Seven quantum particles joined as a network of 9 bonds: bounds from springs

Seven distinguishable particles of mass 1 move in the three-dimensional continuum at zero total momentum. They are bonded along 12, 15, 17, 23, 26, 34, 45, 46, 56, and H = Σpᵢ²/2mᵢ + Σ_bonds v(r), with ħ = 1. Bound the ground-state energy E for v = ln r and v = r⁶.

Bounds are rounded outwards (lower ones down, upper ones up), and the constants in their formulas in the safe direction. Percentages come from the printed numbers.

If the kinetic energy is at least Σap², with each p conjugate to its bond, then E is at least the sum of the lowest levels e(a) of ap² + v. The naive split divides each particle's 1/2m equally among its bonds. Any springs kr²/2 on the bonds give a split that wastes nothing: if their ground state has ⟨r²⟩ = (3/2)D on a bond, then a = kD²/2 and p = Σₗ⟨rₗ·r⟩pₗ/⟨r²⟩ (optimized Hall–Post). In the tables D, a and e are rounded down in turn, and sums count each bond of a row. For k = 1 the normal modes' z = ω² solve z⁶ − 18z⁵ + 128z⁴ − 456z³ + 847z² − 760z + 245 = 0, and are 0.694, 1.85, 2.52, 3.23, 4.53, 5.18, so Σω = ΣD ≈ 9.98.
bonds | naive a | D | a
12 | 1/6 + 1/6 = 1/3 | 1.10259 | 0.60785
15 | 1/6 + 1/6 = 1/3 | 1.10365 | 0.60902
17 | 1/6 + 1/2 = 2/3 | 1.32382 | 0.87624
23 | 1/6 + 1/4 = 5/12 | 1.14018 | 0.65000
26 | 1/6 + 1/6 = 1/3 | 1.06658 | 0.56879
34 | 1/4 + 1/6 = 5/12 | 1.14302 | 0.65324
45 | 1/6 + 1/6 = 1/3 | 1.04327 | 0.54420
46 | 1/6 + 1/6 = 1/3 | 1.02961 | 0.53004
56 | 1/6 + 1/6 = 1/3 | 1.02855 | 0.52895

For v = ln r, scaling gives e(a) ≥ 1.04433 + (ln a)/2. The best springs obey k ∝ 1/D, solved by iteration (0.05 s) and rounded.
bond | naive e | e at k = 1 | tuned k | D | a | e
12 | 0.4950 | 0.79541 | 0.89 | 1.17225 | 0.61150 | 0.79840
15 | 0.4950 | 0.79637 | 0.89 | 1.16809 | 0.60717 | 0.79485
17 | 0.8415 | 0.97827 | 0.63 | 1.64752 | 0.85501 | 0.96600
23 | 0.6065 | 0.82893 | 0.85 | 1.22576 | 0.63855 | 0.82005
26 | 0.4950 | 0.76220 | 0.94 | 1.10532 | 0.57421 | 0.76694
34 | 0.6065 | 0.83142 | 0.85 | 1.22474 | 0.63749 | 0.81922
45 | 0.4950 | 0.74011 | 0.98 | 1.06110 | 0.55170 | 0.74695
46 | 0.4950 | 0.72692 | 1 | 1.04248 | 0.54338 | 0.73935
56 | 0.4950 | 0.72589 | 1 | 1.03936 | 0.54013 | 0.73635
Summing over bonds gives E ≥ 5.0245 (naive), 7.18552 (k = 1) and 7.18811 (tuned k). Parabolas α + 0.411 kr²/2 that touch v lie above it, so envelope theory gives Σα + (3/2)Σω ≤ 0.0524 + 14.0468 × √0.411, and E ≤ 9.0578. A Gaussian with variances sD has ⟨H⟩ ≤ 3.5117/s + 4.5 ln s + 4.0132, so E ≤ 7.3974 at s = 0.78. Write it as exp(−ρ²/4s). Any function of this hyperradius ρ sees at most −0.78038∇² + 9 ln ρ − 8.7388 in 18 dimensions, the operator that reproduces those terms, so E ≤ 7.3559.
Thus 7.18811 ≤ E ≤ 7.3559. Relative to ⟨T⟩ = 4.5, the three splits fall short by 52%, 3.8% and 3.7%, and the envelope misses by 38%. Tuning the springs closes 2% of the gap left at k = 1.

For v = r⁶, scaling gives e(a) ≥ 4.33859 a^(3/4). The best springs obey k ∝ D², solved by iteration (0.06 s) and rounded.
bond | naive e | e at k = 1 | tuned k | D | a | e
12 | 1.903 | 2.9867 | 0.83 | 1.20801 | 0.60560 | 2.9784
15 | 1.903 | 2.9910 | 0.83 | 1.21295 | 0.61056 | 2.9967
17 | 3.200 | 3.9293 | 1 | 1.33203 | 0.88715 | 3.9659
23 | 2.250 | 3.1407 | 0.86 | 1.23628 | 0.65720 | 3.1668
26 | 1.903 | 2.8415 | 0.8 | 1.18790 | 0.56444 | 2.8252
34 | 2.250 | 3.1524 | 0.87 | 1.23794 | 0.66663 | 3.2008
45 | 1.903 | 2.7489 | 0.78 | 1.17465 | 0.53812 | 2.7258
46 | 1.903 | 2.6951 | 0.77 | 1.16258 | 0.52036 | 2.6581
56 | 1.903 | 2.6909 | 0.77 | 1.16397 | 0.52160 | 2.6628
Summing over bonds gives E ≥ 19.118 (naive), 27.1765 (k = 1) and 27.1805 (tuned k). Parabolas α + 4.88 kr²/2 that touch v lie below it, so envelope theory gives Σα + (3/2)Σω ≥ −10.089 + 13.709 × √4.88, and E ≥ 20.195. A Gaussian with variances sD has ⟨H⟩ ≤ 3.4274/s + 1695.1 s³, so E ≤ 28.363 at s = 0.161. Functions of its hyperradius see at most −0.76165∇² + 0.21403 ρ⁶ in 18 dimensions, so E ≤ 28.020.
Thus 27.1805 ≤ E ≤ 28.020. Relative to the best upper bound, the three splits fall short by 32%, 3.0% and 3.0%, and the envelope misses by 28%. Tuning the springs closes under 1% of the gap left at k = 1.